A lower bound worked in full for BeBH₂ with B–H1 at 1.8 Å, (3e, 4o)

The model geometry is planar C2v, with these bond lengths in Å: Be–B 1.79; each B–H 1.21. Angle: H1–B–H2 127°. From there B–H1 is set to 1.8 Å, the pieces moving rigidly. H is the Coulomb Hamiltonian of 3 electrons in the 4 natural orbitals of a ²A′ CASSCF/cc-pVDZ solution, with 4 inner orbitals (4 a′) kept full.

Orbitals (Cs labels; main atomic weights; outer means beyond the valence shells):
1 (a′): σ(B–H1); H1 1s 53%, B 2p 38%
2 (a′): on Be; Be 2s 61%, Be 2p 30%
3 (a′): σ*(B–H1); H1 1s 46%, B 2p 39%
4 (a″): outer

With E_pq = Σ_σ a†_pσ a_qσ, and leaving out the constant energy of the nuclei and inner orbitals, H = Σ h_pq E_pq + ½ Σ (pq|rs)(E_pq E_rs − δ_qr E_ps). The integrals below, rounded to whole millihartrees (mEh), define this finite model, whose lower bounds say nothing about the continuum. Those not related to them by permutation symmetry are zero.
h₁₁ = −1052, h₂₂ = −626, h₃₃ = −724, h₄₄ = −252, h₁₂ = −4, h₁₃ = −27, h₂₃ = −24
(11|11) = 484, (22|22) = 396, (33|33) = 514, (44|44) = 466, (11|22) = 165, (11|33) = 483, (11|44) = 455, (22|33) = 171, (22|44) = 164, (33|44) = 452
(12|12) = 3, (13|13) = 147, (14|14) = 76, (23|23) = 3, (24|24) = 1, (34|34) = 43
(11|12) = 17, (11|13) = 50, (11|23) = 17, (12|13) = 9, (12|22) = −14, (12|23) = 1, (12|33) = 17, (12|44) = 14, (13|22) = −24, (13|23) = 9, (13|33) = 40, (13|44) = 35, (14|24) = 2, (14|34) = 6, (22|23) = −12, (23|33) = 17, (23|44) = 16, (24|34) = 4

Enclose its lowest doublet energy E by a trial state and a certificate short enough to check.

Energy bounds are rounded outwards (lower ones down, upper ones up), and floors on eigenvalues and the certificate's constant are rounded down. Gaps come from the printed energies.

The determinant Φ with occupations |2100⟩ has E₀ = 2h₁₁ + h₂₂ + (11|11) + 2(11|22) − (12|12) = −1919. These orthogonal functions have its spin:
E₃₁²Φ/2, with coupling to Φ (13|13) = 147, lies −2h₁₁ + 2h₃₃ − (11|11) + (33|33) − 2(11|22) + 2(22|33) + (12|12) − (23|23) = 698 above it
E₄₁²Φ/2, with coupling to Φ (14|14) = 76, lies −2h₁₁ + 2h₄₄ − (11|11) + (44|44) − 2(11|22) + 2(22|44) + (12|12) − (24|24) = 1582 above it
On Φ and these, H − E₀ has the lower triangle [0; 147, 698; 76, 43, 1582]. The coefficients 1, −0.2, −0.04 give E ≤ −1919 − 33.7408/1.0416 ≤ −1951.39. Full CI, which is numerically exact, gives E ≤ −1951.847, so the correlation energy E₀ − E is 32.847 mEh.

On 3 electrons, H is a sum over pairs of K = (h + h′)/2 + v, where h and h′ act on the pair's two electrons and v is their repulsion. A doublet has on average 1.5 singlet and 1.5 triplet pairs. Each costs at least K's lowest eigenvalue for its spin (the D condition). The normalized pair 11 has 2×(−1052)/2 + 484 = −568.0, and 12 has (−1052 − 626)/2 + 165 ± 3. Here are K's blocks, as rounded lower triangles, each with a floor on its eigenvalues that was proved by exact elimination.
Singlet 11, 12, 13, 22, 23, 33, 44: [−568.0; 21.2, −671.0; 51.6, 14.0, −258.0; 3.0, −22.6, 1.4, −230.0; 12.7, −36.5, 24.0, −33.9, −501.0; 147.0, 12.7, 37.5, 3.0, 7.1, −210.0; 76.0, 2.8, 8.5, 1.0, 5.7, 43.0, 214.0] ≥ −686.3
Singlet 14, 24, 34: [−121.0; 14.0, −274.0; 27.5, 8.0, 7.0] ≥ −275.4
Triplet 12, 13, 23: [−677.0; −4.0, −552.0; 38.5, 6.0, −507.0] ≥ −685.6
Triplet 14, 24, 34: [−273.0; 10.0, −276.0; 15.5, 0, −79.0] ≥ −285.2
So E ≥ −1.5×686.3 − 1.5×685.6 ≥ −2057.9, a gap of 323% of the correlation energy.

Holes give the Q condition. The full shell has the Fock elements F₁₁ = −1052 + 484 + 2×165 − 3 + 2×483 − 147 + 2×455 − 76 = 1412, F₂₂ = −626 + 396 + 2×165 − 3 + 2×171 − 3 + 2×164 − 1 = 763, F₃₃ = −724 + 514 + 2×483 − 147 + 2×171 − 3 + 2×452 − 43 = 1809, F₄₄ = −252 + 466 + 2×455 − 76 + 2×164 − 1 + 2×452 − 43 = 2236, F₁₂ = 50, F₁₃ = 78 and F₂₃ = 34, and the energy tr(h + F) = 3566. Its 5 holes have −F for h and the same repulsion, and form 4 singlet and 6 triplet pairs.
Singlet 11, 12, 13, 22, 23, 33, 44: [−222.0; 6.4, −375.8; 43.1, 17.5, −175.3; 3.0, −37.5, 1.4, 14.5; 12.7, −42.5, 13.5, −29.0, −469.0; 147.0, 12.7, 29.0, 3.0, 12.0, −390.5; 76.0, 2.8, 8.5, 1.0, 5.7, 43.0, −652.0] ≥ −666.5
Singlet 14, 24, 34: [−381.0; 3.5, −584.8; 21.5, 11.5, −516.3] ≥ −586.7
Triplet 12, 13, 23: [−381.8; −0.5, −469.3; 44.5, −4.5, −475.0] ≥ −493.5
Triplet 14, 24, 34: [−533.0; −0.5, −586.8; 9.5, 3.5, −602.3] ≥ −604.3
So E ≥ 3566 − 4×666.5 − 6×604.3 = −2725.8, a gap of 2356%.

Subtracting squares first does better. Let γ_pq = ⟨E_pq⟩ and Γ_pq,rs = Σ_στ ⟨a†_pσ a†_qτ a_sτ a_rσ⟩ = Γ_qp,sr = Γ_rs,pq in a real state, so that ⟨H⟩ = Σ h_pq γ_pq + ½ Σ (pr|qs) Γ_pq,rs. ‖B‖² is ⟨B†B⟩ summed over any spin components, P†_pq = a†_p↑a†_q↓ + a†_q↑a†_p↓ (one term if p = q), and σ_pq = a†_p σ a_q with Pauli's matrices.
s₁ = ‖P†₁₁ + 0.36P†₁₃ + 0.2P†₃₃ + 0.16P†₁₂‖² = 1.3504 − 1.1552γ₁₁ − 0.0256γ₂₂ − 0.1696γ₃₃ − 0.32γ₁₂ − 0.864γ₁₃ − 0.1152γ₂₃ + 0.5Γ₁₁,₁₁ + 0.0256Γ₁₂,₁₂ + 0.0256Γ₁₂,₂₁ + 0.1296Γ₁₃,₁₃ + 0.1296Γ₁₃,₃₁ + 0.02Γ₃₃,₃₃ + 0.32Γ₁₁,₁₂ + 0.72Γ₁₁,₁₃ + 0.2Γ₁₁,₃₃ + 0.1152Γ₁₂,₁₃ + 0.1152Γ₁₂,₃₁ + 0.064Γ₁₂,₃₃ + 0.144Γ₁₃,₃₃
s₂ = ‖σ₄₄‖² = 3γ₄₄ − 3Γ₄₄,₄₄
s₃ = ‖P†₁₁ + 0.2P†₃₃ + 0.05P†₄₄ + 0.03P†₂₃‖² = 1.0443 − γ₁₁ − 0.0009γ₂₂ − 0.0409γ₃₃ − 0.0025γ₄₄ − 0.012γ₂₃ + 0.5Γ₁₁,₁₁ + 0.0009Γ₂₃,₂₃ + 0.0009Γ₂₃,₃₂ + 0.02Γ₃₃,₃₃ + 0.00125Γ₄₄,₄₄ + 0.06Γ₁₁,₂₃ + 0.2Γ₁₁,₃₃ + 0.05Γ₁₁,₄₄ + 0.012Γ₂₃,₃₃ + 0.003Γ₂₃,₄₄ + 0.01Γ₃₃,₄₄
s₄ = ‖σ₁₁ − 0.03σ₁₃‖² = 3γ₁₁ + 0.0027γ₃₃ − 0.18γ₁₃ − 3Γ₁₁,₁₁ − 0.0018Γ₁₃,₁₃ − 0.0009Γ₁₃,₃₁ + 0.18Γ₁₁,₁₃

In ⟨H⟩ − 176.4s₁ − 143.9s₂ − 223.1s₃ − 20.7s₄, these coefficients change:
constant: −1.3504×176.4 − 1.0443×223.1 ≥ −471.2
γ₁₁: −1052 + 1.1552×176.4 + 223.1 − 3×20.7 ≈ −687.22
γ₂₂: −626 + 0.0256×176.4 + 0.0009×223.1 ≈ −621.28
γ₃₃: −724 + 0.1696×176.4 + 0.0409×223.1 − 0.0027×20.7 ≈ −685.01
γ₄₄: −252 − 3×143.9 + 0.0025×223.1 ≈ −683.14
γ₁₂: −8 + 0.32×176.4 ≈ 48.45
γ₁₃: −54 + 0.864×176.4 + 0.18×20.7 ≈ 102.14
γ₂₃: −48 + 0.1152×176.4 + 0.012×223.1 ≈ −25
Γ₁₁,₁₁: 242 − 0.5×176.4 − 0.5×223.1 + 3×20.7 = 104.35
Γ₁₂,₁₂: 165 − 0.0256×176.4 ≈ 160.48
Γ₁₂,₂₁: 3 − 0.0256×176.4 ≈ −1.52
Γ₁₃,₁₃: 483 − 0.1296×176.4 + 0.0018×20.7 ≈ 460.18
Γ₁₃,₃₁: 147 − 0.1296×176.4 + 0.0009×20.7 ≈ 124.16
Γ₂₃,₂₃: 171 − 0.0009×223.1 ≈ 170.8
Γ₂₃,₃₂: 3 − 0.0009×223.1 ≈ 2.8
Γ₃₃,₃₃: 257 − 0.02×176.4 − 0.02×223.1 = 249.01
Γ₄₄,₄₄: 233 + 3×143.9 − 0.00125×223.1 ≈ 664.42
Γ₁₁,₁₂: 34 − 0.32×176.4 ≈ −22.45
Γ₁₁,₁₃: 100 − 0.72×176.4 − 0.18×20.7 ≈ −30.73
Γ₁₁,₂₃: 18 − 0.06×223.1 ≈ 4.61
Γ₁₁,₃₃: 147 − 0.2×176.4 − 0.2×223.1 = 67.1
Γ₁₁,₄₄: 76 − 0.05×223.1 ≈ 64.85
Γ₁₂,₁₃: 34 − 0.1152×176.4 ≈ 13.68
Γ₁₂,₃₁: 18 − 0.1152×176.4 ≈ −2.32
Γ₁₂,₃₃: 18 − 0.064×176.4 ≈ 6.71
Γ₁₃,₃₃: 80 − 0.144×176.4 ≈ 54.6
Γ₂₃,₃₃: 34 − 0.012×223.1 ≈ 31.32
Γ₂₃,₄₄: 8 − 0.003×223.1 ≈ 7.33
Γ₃₃,₄₄: 43 − 0.01×223.1 ≈ 40.77
Sharing each, unrounded, among its equal moments gives new integrals, and a new K.
Singlet 11, 12, 13, 22, 23, 33, 44: [−478.52; 1.26, −495.28; 14.38, −0.57, −101.79; 3.00, −2.67, 1.41, −225.28; 3.26, 2.53, 38.11, −25.81, −479.55; 67.10, 4.74, 74.72, 3.00, 13.31, −186.99; 64.85, 2.83, 8.49, 1.00, 5.18, 40.77, 645.70] ≥ −495.92
Singlet 14, 24, 34: [−154.18; 28.11, −487.21; 66.53, 13.75, −189.08] ≥ −489.81
Triplet 12, 13, 23: [−492.25; 1.75, −350.10; −0.53, 20.11, −485.15] ≥ −492.42
Triplet 14, 24, 34: [−306.18; 24.11, −489.21; 54.53, 5.75, −275.08] ≥ −492.35
So E ≥ −471.2 − 1.5×495.92 − 1.5×492.42 = −1953.71, a gap of 5.7%, and with the short trial state −1953.71 ≤ E ≤ −1951.39.

What each square buys, with the weights optimized afresh each time:
square | E ≥ with those up to it | E ≥ with all but it
s₁ | −1965.1 | −2017.7
s₂ | −1962.5 | −1955.3
s₃ | −1962.3 | −1962.5
s₄ | −1953.7 | −1962.3

A semidefinite program over all squares of aa, a†a† and a†a (DQG) certifies −1951.863 (a gap of 0.049%, in 0.02 s). Adding T1 and T2′, the sums of two squares of cubic operators whose three-electron terms cancel, gives −1951.848 (exact but for rounding).